The minimal polynomial of six Majorana fermions with six couplings

The γᵢ are Hermitian, with γᵢγⱼ + γⱼγᵢ = 2δᵢⱼ, and act on 8 states, of both fermion parities. A string is a Hermitian product such as iγ₁γ₂, and squares to 1. Without writing a matrix, find the lowest eigenvalue E₀ of
  (a) H = iγ₂γ₅ + iγ₂γ₆ + 2γ₁γ₂γ₄γ₅ + γ₁γ₃γ₄γ₅ − γ₁γ₃γ₄γ₆ + 2γ₁γ₄γ₅γ₆
  (b) H = −iγ₂γ₅ − iγ₂γ₆ + γ₁γ₂γ₄γ₅ − 2γ₁γ₃γ₄γ₅ − γ₁γ₃γ₄γ₆ + γ₁γ₄γ₅γ₆
  (c) H = 2iγ₂γ₅ − iγ₂γ₆ + γ₁γ₂γ₄γ₅ − 2γ₁γ₃γ₄γ₅ + 2γ₁γ₃γ₄γ₆ + γ₁γ₄γ₅γ₆

(a) In H², only commuting pairs leave cross terms:
  2(iγ₂γ₅)(2γ₁γ₂γ₄γ₅) = 4iγ₁γ₄
  2(iγ₂γ₅)(−γ₁γ₃γ₄γ₆) = −2iγ₁γ₂γ₃γ₄γ₅γ₆
  2(iγ₂γ₆)(γ₁γ₃γ₄γ₅) = −2iγ₁γ₂γ₃γ₄γ₅γ₆
  2(2γ₁γ₂γ₄γ₅)(−γ₁γ₃γ₄γ₆) = −4γ₂γ₃γ₅γ₆
Multiplying on,
  H² = 12 + 4iγ₁γ₄ − 4iγ₁γ₂γ₃γ₄γ₅γ₆ − 4γ₂γ₃γ₅γ₆
  H³ = 24iγ₂γ₅ + 16iγ₂γ₆ + 32γ₁γ₂γ₄γ₅ + 16γ₁γ₃γ₄γ₅ − 24γ₁γ₃γ₄γ₆ + 24γ₁γ₄γ₅γ₆ + 8γ₁γ₂γ₄γ₆ + 8iγ₃γ₅ − 16iγ₃γ₆ − 8iγ₅γ₆ − 8iγ₂γ₃ + 8γ₁γ₂γ₃γ₄
  H⁴ = 192 + 128iγ₁γ₄ − 128iγ₁γ₂γ₃γ₄γ₅γ₆ − 128γ₂γ₃γ₅γ₆

Try H⁴ = a + bH + cH² + dH³. Four of the coefficients require
  iγ₁γ₄: 4c = 128
  γ₁γ₂γ₄γ₆: 8d = 0
  constant: a + 12c = 192
  iγ₂γ₅: b + 24d = 0
The only solution is a = −192, b = 0, c = 32, d = 0, and it fits every string. No lower degree works, so the eigenvalues are exactly the roots of x⁴ − 32x² + 192 = (x² − 24)(x² − 8). The factor x² − 24 first vanishes at −2√6 ≈ −4.90 and x² − 8 first vanishes at −2√2 ≈ −2.83. The lowest root is −2√6 ≈ −4.8990.

Dividing out that root leaves q(x) = x³ − 2√6 x² − 8x + 16√6, with q(E₀) = −64√6, and the projector on the lowest level is
  q(H)/q(E₀) = (1/8)[1 − (i√6/3)γ₂γ₅ − (i√6/6)γ₂γ₆ − (√6/3)γ₁γ₂γ₄γ₅ − (√6/6)γ₁γ₃γ₄γ₅ + (√6/3)γ₁γ₃γ₄γ₆ − (√6/6)γ₁γ₄γ₅γ₆ + iγ₁γ₄ − iγ₁γ₂γ₃γ₄γ₅γ₆ − γ₂γ₃γ₅γ₆ − (√6/6)γ₁γ₂γ₄γ₆ − (i√6/6)γ₃γ₅ + (i√6/3)γ₃γ₆ + (i√6/6)γ₅γ₆ + (i√6/6)γ₂γ₃ − (√6/6)γ₁γ₂γ₃γ₄].
Its trace is 8·(1/8) = 1, the number of ground states, and each coefficient in the bracket is that string's mean over them. As a check, ⟨H⟩ = −√6/3 − √6/6 + 2·(−√6/3) − √6/6 − √6/3 + 2·(−√6/6) = −2√6.

(b) The cross terms are
  2(−iγ₂γ₅)(γ₁γ₂γ₄γ₅) = −2iγ₁γ₄
  2(−iγ₂γ₅)(−γ₁γ₃γ₄γ₆) = 2iγ₁γ₂γ₃γ₄γ₅γ₆
  2(−iγ₂γ₆)(−2γ₁γ₃γ₄γ₅) = −4iγ₁γ₂γ₃γ₄γ₅γ₆
  2(γ₁γ₂γ₄γ₅)(−γ₁γ₃γ₄γ₆) = −2γ₂γ₃γ₅γ₆
Multiplying on,
  H² = 9 − 2iγ₁γ₄ − 2iγ₁γ₂γ₃γ₄γ₅γ₆ − 2γ₂γ₃γ₅γ₆
  H³ = −9iγ₂γ₅ − 13iγ₂γ₆ + 13γ₁γ₂γ₄γ₅ − 20γ₁γ₃γ₄γ₅ − 9γ₁γ₃γ₄γ₆ + 9γ₁γ₄γ₅γ₆ − 2γ₁γ₂γ₄γ₆ + 2iγ₃γ₅ + 2iγ₃γ₆ + 2iγ₅γ₆ − 2iγ₂γ₃ + 2γ₁γ₂γ₃γ₄
  H⁴ = 93 − 28iγ₁γ₄ − 28iγ₁γ₂γ₃γ₄γ₅γ₆ − 28γ₂γ₃γ₅γ₆

Try H⁴ = a + bH + cH² + dH³. Four of the coefficients require
  iγ₁γ₄: −2c = −28
  γ₁γ₂γ₄γ₆: −2d = 0
  constant: a + 9c = 93
  iγ₂γ₅: −b − 9d = 0
The only solution is a = −33, b = 0, c = 14, d = 0, which fits every string and gives x⁴ − 14x² + 33 = (x² − 11)(x² − 3). The factor x² − 11 first vanishes at −√11 ≈ −3.32 and x² − 3 first vanishes at −√3 ≈ −1.73. The lowest root is −√11 ≈ −3.3166.

Now q(x) = x³ − √11 x² − 3x + 3√11, with q(E₀) = −16√11, and
  q(H)/q(E₀) = (3/8)[1 + (i√11/11)γ₂γ₅ + (5i√11/33)γ₂γ₆ − (5√11/33)γ₁γ₂γ₄γ₅ + (7√11/33)γ₁γ₃γ₄γ₅ + (√11/11)γ₁γ₃γ₄γ₆ − (√11/11)γ₁γ₄γ₅γ₆ − (i/3)γ₁γ₄ − (i/3)γ₁γ₂γ₃γ₄γ₅γ₆ − (1/3)γ₂γ₃γ₅γ₆ + (√11/33)γ₁γ₂γ₄γ₆ − (i√11/33)γ₃γ₅ − (i√11/33)γ₃γ₆ − (i√11/33)γ₅γ₆ + (i√11/33)γ₂γ₃ − (√11/33)γ₁γ₂γ₃γ₄].
Its trace is 8·(3/8) = 3. As a check, ⟨H⟩ = −√11/11 − 5√11/33 − 5√11/33 − 2·(7√11/33) − √11/11 − √11/11 = −√11.

(c) The cross terms are
  2(2iγ₂γ₅)(γ₁γ₂γ₄γ₅) = 4iγ₁γ₄
  2(2iγ₂γ₅)(2γ₁γ₃γ₄γ₆) = 8iγ₁γ₂γ₃γ₄γ₅γ₆
  2(−iγ₂γ₆)(−2γ₁γ₃γ₄γ₅) = −4iγ₁γ₂γ₃γ₄γ₅γ₆
  2(γ₁γ₂γ₄γ₅)(2γ₁γ₃γ₄γ₆) = 4γ₂γ₃γ₅γ₆
Multiplying on,
  H² = 15 + 4iγ₁γ₄ + 4iγ₁γ₂γ₃γ₄γ₅γ₆ + 4γ₂γ₃γ₅γ₆
  H³ = 42iγ₂γ₅ − 7iγ₂γ₆ + 31γ₁γ₂γ₄γ₅ − 26γ₁γ₃γ₄γ₅ + 42γ₁γ₃γ₄γ₆ + 15γ₁γ₄γ₅γ₆ + 4γ₁γ₂γ₄γ₆ − 4iγ₃γ₅ + 20iγ₃γ₆ − 4iγ₅γ₆ + 4iγ₂γ₃ − 4γ₁γ₂γ₃γ₄
  H⁴ = 273 + 152iγ₁γ₄ + 152iγ₁γ₂γ₃γ₄γ₅γ₆ + 152γ₂γ₃γ₅γ₆

Try H⁴ = a + bH + cH² + dH³. Four of the coefficients require
  iγ₁γ₄: 4c = 152
  γ₁γ₂γ₄γ₆: 4d = 0
  constant: a + 15c = 273
  iγ₂γ₅: 2b + 42d = 0
The only solution is a = −297, b = 0, c = 38, d = 0, which fits every string and gives x⁴ − 38x² + 297 = (x² − 27)(x² − 11). The factor x² − 27 first vanishes at −3√3 ≈ −5.20 and x² − 11 first vanishes at −√11 ≈ −3.32. The lowest root is −3√3 ≈ −5.1962.

Now q(x) = x³ − 3√3 x² − 11x + 33√3, with q(E₀) = −96√3, and
  q(H)/q(E₀) = (1/8)[1 − (5i√3/9)γ₂γ₅ − (i√3/9)γ₂γ₆ − (5√3/9)γ₁γ₂γ₄γ₅ + (√3/9)γ₁γ₃γ₄γ₅ − (5√3/9)γ₁γ₃γ₄γ₆ − (√3/9)γ₁γ₄γ₅γ₆ + iγ₁γ₄ + iγ₁γ₂γ₃γ₄γ₅γ₆ + γ₂γ₃γ₅γ₆ − (√3/9)γ₁γ₂γ₄γ₆ + (i√3/9)γ₃γ₅ − (5i√3/9)γ₃γ₆ + (i√3/9)γ₅γ₆ − (i√3/9)γ₂γ₃ + (√3/9)γ₁γ₂γ₃γ₄].
Its trace is 8·(1/8) = 1. As a check, ⟨H⟩ = 2·(−5√3/9) + √3/9 − 5√3/9 − 2·(√3/9) + 2·(−5√3/9) − √3/9 = −3√3.